The best shape of cluster for the Hubbard model on the kagome bilayer at n = 3/4

Spin-½ electrons move on an infinite two-dimensional lattice with sites A, B, C, D, E and F in each cell. Each cell's bonds, with the far end's cell offset in brackets, are of two types:
  α: A–B, A–C, B–C, D–E, D–F, E–F, B–A(1,0), E–D(1,0), C–A(0,1), F–D(0,1), B–C(1,−1), E–F(1,−1)
  β (between the layers): A–D, B–E, C–F
Each site has five bonds.

  H = −Σ_bonds t T_ij + Σ_sites U d_i,

with T_ij = Σ_σ (c†_iσ c_jσ + h.c.), n_i = n_i↑ + n_i↓ and d_i = n_i↑ n_i↓. Here t = 1 and U = 4. There are n = 3/4 electrons per site, or 9/2 per cell, and e is the ground-state energy per site.

Which of these clusters of six sites gives the highest lower bound on e? Sites are named by position, so B10 is site B of cell (1,0).
  (a) B00 C00 E00 A01 B01 C10
  (b) A01 B01 D01 F01 C10 F10
  (c) A01 B01 C01 D01 A10 C10
  (d) A01 B01 D01 E01 A10 C10
  (e) A01 B01 C01 E01 C10 D11
  (f) A01 B01 C01 E01 C10 A11
  (g) A01 B01 C01 D01 E01 C10
  (h) A01 B01 D01 E01 C10 F10
  (i) A00 B00 C00 D00 E00 F00

Bounds are rounded outwards (lower ones down, upper ones up). Gaps come from the printed numbers.

Averaging a ground state over the lattice's symmetries keeps its energy and gives equivalent terms equal means. All sites are equivalent. So if a cluster operator h has the same total coefficient, for each type of term, as one cell of H − μ Σ n_i, then 6e − 4.5μ = ⟨h⟩, which is at least the lowest level λ of h over all sectors of particle number and Sᶻ. Each bound has its own best μ, and a cluster's means refer to a mixture of the lowest states of h with the right density. A cell has twelve α bonds and three β bonds, so with the sites numbered as listed, equal weights are:
cluster | bonds | shape | weight of a bond (α, β) | of a site
(a) | α 12 24 45 56, β 13 | path | 3, 3 | 1
(b) | α 12 25 34, β 13 56 | path | 4, 3/2 | 1
(c) | α 12 13 23 26 56, β 14 | triangle, three dangling sites | 12/5, 3 | 1
(d) | α 12 26 34 56, β 13 24 | 4-ring, two dangling sites | 3, 3/2 | 1
(e) | α 12 13 23 25 46, β 24 | triangle, three dangling sites | 12/5, 3 | 1
(f) | α 12 13 23 25 26 56, β 24 | two triangles, one dangling site | 2, 3 | 1
(g) | α 12 13 23 26 45, β 14 25 | triangle, 4-ring, one dangling site | 12/5, 3/2 | 1
(h) | α 12 25 34 46, β 13 24 56 | two 4-rings | 3, 1 | 1
(i) | α 12 13 23 45 46 56, β 14 25 36 | two triangles, three 4-rings | 2, 1 | 1

Upper bounds come from trial states. Uncorrelated sites, filled at random so as to minimize just the on-site terms, have energy 0. A Hartree–Fock state with no appreciable local spins and about equal densities on all sites gives e ≤ −1.2763. Separate strips holding 11/15 of the bonds, in matrix-product states of bond dimension 50, give e ≤ −1.1102. A gap is the distance from a lower bound to −1.2763, relative to the energy 1.2763 gained over the uncorrelated sites.

Each bound is at its best μ. N lists the particle numbers in one optimal mixture, with uncertified probabilities.
cluster | equal weights | optimized weights | gap | N | seconds
(a) | −2.6743 | −2.5955 | 103% | 4 (0.50), 5 (0.50) | 0.5
(b) | −2.8807 | −2.6369 | 107% | 4 (0.50), 5 (0.50) | 0.8
(c) | −2.4449 | −2.2141 | 73% | 4 (0.50), 5 (0.50) | 1
(d) | −2.4773 | −2.3123 | 81% | 4 (0.50), 5 (0.50) | 0.8
(e) | −2.3766 | −2.0192 | 58% | 4 (0.50), 5 (0.50) | 1
(f) | −2.2034 | −1.7703 | 39% | 4 (0.50), 5 (0.50) | 0.7
(g) | −2.2032 | −1.9816 | 55% | 4 (0.50), 5 (0.50) | 1
(h) | −2.4256 | −2.3486 | 84% | 4 (0.50), 5 (0.50) | 0.3
(i) | −2.1323 | −2.1323 | 67% | 4 (0.50), 5 (0.50) | 0.3

Cluster (f) is best after optimization, while with equal weights (i) is best. More bonds do not settle it: (i) has 9, against 7 in (f). Reweighting helps (f) most, by 0.4331.

The weights of (b), at μ = −0.46, round to
  h = −5.83 T_12 − 5.45 T_25 − 0.72 T_34 − 1.79 T_13 − 1.21 T_56 + 5.91 d_1 + 10.59 d_2 + 1.65 d_3 + 0.41 d_4 + 5.13 d_5 + 0.31 d_6 + 0.4 n_1 + 1.74 n_2 + 0.21 n_3 + 0.05 n_4 + 0.29 n_5 + 0.07 n_6.
With 0, 1, 2, … electrons the lowest levels are about 0.00, −7.15, −12.18, −13.11, −13.751, −13.752, −13.60, −12.50, −11.10, −7.41, −2.04, 11.75, 29.52. The proved minimum gives e ≥ [−13.7517 − 0.46 × 4.5]/6 ≥ −2.6370. A separate certificate, not shown, has less rounded coefficients, and its own minimum over all particle numbers gives −2.6369.

The weights of (g), at μ = 0.57, round to
  h = −3.74 T_12 − 0.9 T_13 − 3.38 T_23 − 3.46 T_26 − 0.52 T_45 − 0.7 T_14 − 2.3 T_25 + 3.87 d_1 + 15.09 d_2 + 3.05 d_3 + 0.69 d_4 + 0.97 d_5 + 0.33 d_6 − 1.22 n_1 − 1.89 n_2 − 1.03 n_3 + 0.21 n_4 + 0.08 n_5 + 0.43 n_6.
The levels are about 0.00, −8.13, −13.82, −14.20, −14.453, −14.457, −14.38, −13.46, −12.33, −10.49, −7.49, 1.08, 17.16. The proved minimum gives e ≥ [−14.4567 + 0.57 × 4.5]/6 ≥ −1.9820. A separate certificate with less rounded coefficients gives −1.9816.

For (f), at μ = 0.56, h is the sum over rows of the coefficient times the average of the operators.
operators | equal share | mean at equal shares (uncertified) | optimized coefficient, rounded
T_ij on α bonds, total −12:
  T_12, T_23, T_25, T_26 | 2/3 | 0.82 | −12
  T_13, T_56 | 1/3 | 1.46 | 0
d_i, total 24:
  d_1, d_3, d_5, d_6 | 2/3 | 0.09 | 1.69
  d_2 | 1/6 | 0.14 | 21.81
  d_4 | 1/6 | 0.03 | 0.5
n_i, total −3.36:
  n_1, n_3, n_5, n_6 | 2/3 | 0.77 | −0.2
  n_2 | 1/6 | 0.81 | −3.11
  n_4 | 1/6 | 0.59 | −0.05
The terms that leave no choice add −3 T_24.
The levels are about 0.00, −8.46, −13.146, −13.146, −13.147, −13.141, −13.129, −12.79, −12.45, −12.11, −11.71, −3.61, 17.28. The proved minimum gives e ≥ [−13.1469 + 0.56 × 4.5]/6 ≥ −1.7712. A separate certificate with less rounded coefficients gives −1.7703. Equal weights let ⟨T_13⟩ exceed ⟨T_12⟩ by 0.64, and the optimum brings both to about 0.82.

The gap 0.4940 of (f) splits among the terms of H by the difference of their uncertified means:
term | coefficient per site | mean in the bound | in the best trial state | part of the gap
T_ij on α bonds | −2 | 0.8168 | 0.8334 | −0.033
T_ij on β bonds | −0.5 | 0.8136 | 0.3433 | 0.235
d_i | 4 | 0.0675 | 0.1405 | 0.292

Two shapes can share H, each adding its own λ. Pairing (f) with (i) gives −1.7589, and pairing it with (a), (b), (c), (d), (e), (g) or (h) gains nothing at this precision.

Result: −1.7589 ≤ e ≤ −1.2763, a gap of 38%. The lower bound comes from pairing (f) with (i), by a separate certificate that is not shown.

With U set to zero, the optimized bounds become (a) −3.0701, (b) −3.1133, (c) −2.6616, (d) −2.7742, (e) −2.4367, (f) −2.1651, (g) −2.4109, (h) −2.8112 and (i) −2.5834, so the lead is unchanged.